Moment hierarchy for the transverse-field Ising ferromagnet on the square lattice, h = 3

Spins 1/2 with Pauli matrices X, Y, Z sit on the infinite square lattice. Its 2D cell has one site (A), and A(1,0) is A shifted by (1,0) cells. Each cell's two bonds are equivalent, with J = −1: A–A(1,0), A–A(0,1).
H = Σ J ZᵢZⱼ − h Σ Xᵢ counts each bond once, with h = 3. Bound the ground-state energy per site, e.

Bounds and proved ranges are rounded outwards (lower ends down, upper ends up), and a tiny safety margin can shift even round values. Gaps and percentages come from the printed numbers.

Let z be the mean of ⟨ZZ⟩ over the bonds and x that of ⟨X⟩ over the sites. Then e = −2z − 3x. Squares give a first bound. Products are symmetrized, so that anticommuting strings cancel, and a string outside H is bounded by ±1.
Call A site 0 and A(1,0), A(−1,0), A(0,1), A(0,−1) sites 1 to 4, with T₁ = Z₀Z₁+Z₀Z₂+Z₀Z₃+Z₀Z₄ and T₂ = X₀. For V = −1.2 + 0.17 T₁ + T₂,
  0 ≤ V² = 1.44 − 0.408 T₁ − 2.4 T₂ + 0.0289 T₁² + 0.34 T₁T₂ + T₂².
On average T₁ = 4z, T₂ = x, T₁² ≤ 16, T₁T₂ = 0 and T₂² = 1, so −1.632 z − 2.4 x ≥ −2.9024.
Multiplying by 1.225 gives e ≥ −3.55544 + R, with the remainder R = −0.0008 z − 0.06 x. Since z ≤ 1 and x ≤ 1, R ≥ −0.0608. So e ≥ −3.6163.

Any state bounds e from above. These repeat a unit along the given cell vectors, perhaps with commuting or disjoint gates on top, so that interval arithmetic can evaluate them on the infinite lattice.
optimized unit | repeated by | e ≤
one unentangled spin | (1,0) (0,1) | −3.125 + 10⁻⁶
one spin with 2 commuting gates exp(−iθSᶻSᶻ), one a bond, in local axes | (1,0) (0,1) | −3.1802
one 16-site cluster | (4,0) (0,4) | −3.1685
one 16-site cluster joined by three 4-site gates | (4,0) (0,4) | −3.1893

The matrix ⟨P†Q⟩ over any list of operators is positive semidefinite in every state. A ground state averaged over symmetries keeps its energy, so entries can be equated under translations and 8 point operations, and many vanish or coincide by spin symmetries and time reversal. Optimizing over the remaining entries, or moments, is a semidefinite program, whose dual certificate is verified in interval arithmetic. The list is centred on A, with 1 included, and reach is the sum of an operator's sites' distances from the centre, in bonds. For example, with A, A(1,0), A(−1,0), A(0,1) as sites 0 to 3, the matrix's real part includes
P \ Q | Z₀ | Z₁ | Z₂ | Z₃ | iY₀
Z₀ | 1 | z | z | z | x
Z₁ | z | 1 | ⟨Z₁Z₂⟩ | ⟨Z₁Z₃⟩ | 0
Z₂ | z | ⟨Z₁Z₂⟩ | 1 | ⟨Z₁Z₃⟩ | 0
Z₃ | z | ⟨Z₁Z₃⟩ | ⟨Z₁Z₃⟩ | 1 | 0
iY₀ | x | 0 | 0 | 0 | 1

rung | operators added (how many) | moments | e ≥ | relative gap to −3.1893 | uncertified z, x | seconds
1 | X, Y, Z to reach 1 (15); H's own bond strings to reach 1 (4) | 12 | −3.3287 | 4.4% | 0.44, 0.82 | <0.1
2 | X, Y, Z to reach 3 (75); H's own bond strings to reach 5 (36) | 92 | −3.2364 | 1.5% | 0.39, 0.82 | <0.1
3 | other Pauli strings on bonds to reach 3 (128) | 333 | −3.2136 | 0.76% | 0.34, 0.85 | 0.3
4 | products of spins two steps apart to reach 2 (126) | 762 | −3.2113 | 0.69% | 0.33, 0.85 | 0.9
5 | three-spin products to reach 2 (162) | 1161 | −3.2102 | 0.66% | 0.33, 0.85 | 2
6 | X, Y, Z to reach 7 (339); H's own bond strings to reach 9 (100); other Pauli strings on bonds to reach 5 (288) | 5068 | −3.2007 | 0.36% | 0.31, 0.86 | 55
Three-spin products live on connected triples.

Starting from rung 5's −3.2102, each group of operators is either dropped or extended by one shell, and the extensions' gains were used to choose rung 6:
operators | e ≥ if dropped | next reach (how many) | moments | e ≥ if extended
X, Y, Z | −3.2233 | 4 (123) | 1587 | −3.2054
H's own bond strings | −3.2102 | 7 (64) | 1421 | −3.2102
other Pauli strings on bonds | −3.2127 | 5 (288) | 2227 | −3.2087
products of spins two steps apart | −3.2113 | 4 (414) | 2858 | −3.2084
three-spin products | −3.2113 | 3 (486) | 1706 | −3.2091
Dropping X, Y, Z costs most, 0.0131 or 63% of that rung's gap. Of the extensions that were run, that of X, Y, Z gains most, 0.0048 or 23% of that rung's gap.

Rung 6 raises the −3.6163 worked out above to −3.2007, with a separate certificate that isn't printed. So −3.2007 ≤ e ≤ −3.1893, which is 0.0643 to 0.0757 below the unentangled state's −3.125. Quantum Monte Carlo on 900 sites at temperature 1/10 gives an uncertified −3.1956 ± 0.0009. Minimizing and maximizing a mean under rung 5 and e ≤ −3.1893 bounds it too.
symmetry-averaged mean | rung 6, uncertified | best trial state | proved range
z | 0.314 | 0.325 | 0.181 to 0.484
x | 0.858 | 0.846 | 0.741 to 0.943
ZZ on A–A(1,1) (2 steps) | 0.241 | not run | 0.083 to 0.445
ZZ on A–A(2,0) (2 steps) | 0.215 | not run | 0.050 to 0.437
ZZ on A–A(2,1) (3 steps) | 0.201 | not run | 0.034 to 0.433
ZZ on A–A(3,0) (3 steps) | 0.184 | not run | −0.011 to 0.436
ZZ on A–A(2,2) (4 steps) | 0.186 | not run | not run

At other values of h, rung 5 and a state with commuting gates, its repeating unit and angles chosen afresh for each row, give these bounds, beside the rung's uncertified means:
h | e ≥ | e ≤ | relative gap | z | x | ZZ on A–A(1,1)
0 | −2.0001 | −1.9999 | 0.010% | 1.00 | 0.00 | 1.00
1 | −2.1258 | −2.1256 | 0.0094% | 0.94 | 0.25 | 0.94
2 | −2.5156 | −2.5104 | 0.21% | 0.72 | 0.53 | 0.71
4 | −4.1352 | −4.1204 | 0.36% | 0.15 | 0.96 | 0.07
5 | −5.1045 | −5.0976 | 0.14% | 0.11 | 0.98 | 0.04
7 | −7.0730 | −7.0705 | 0.035% | 0.07 | 0.99 | 0.02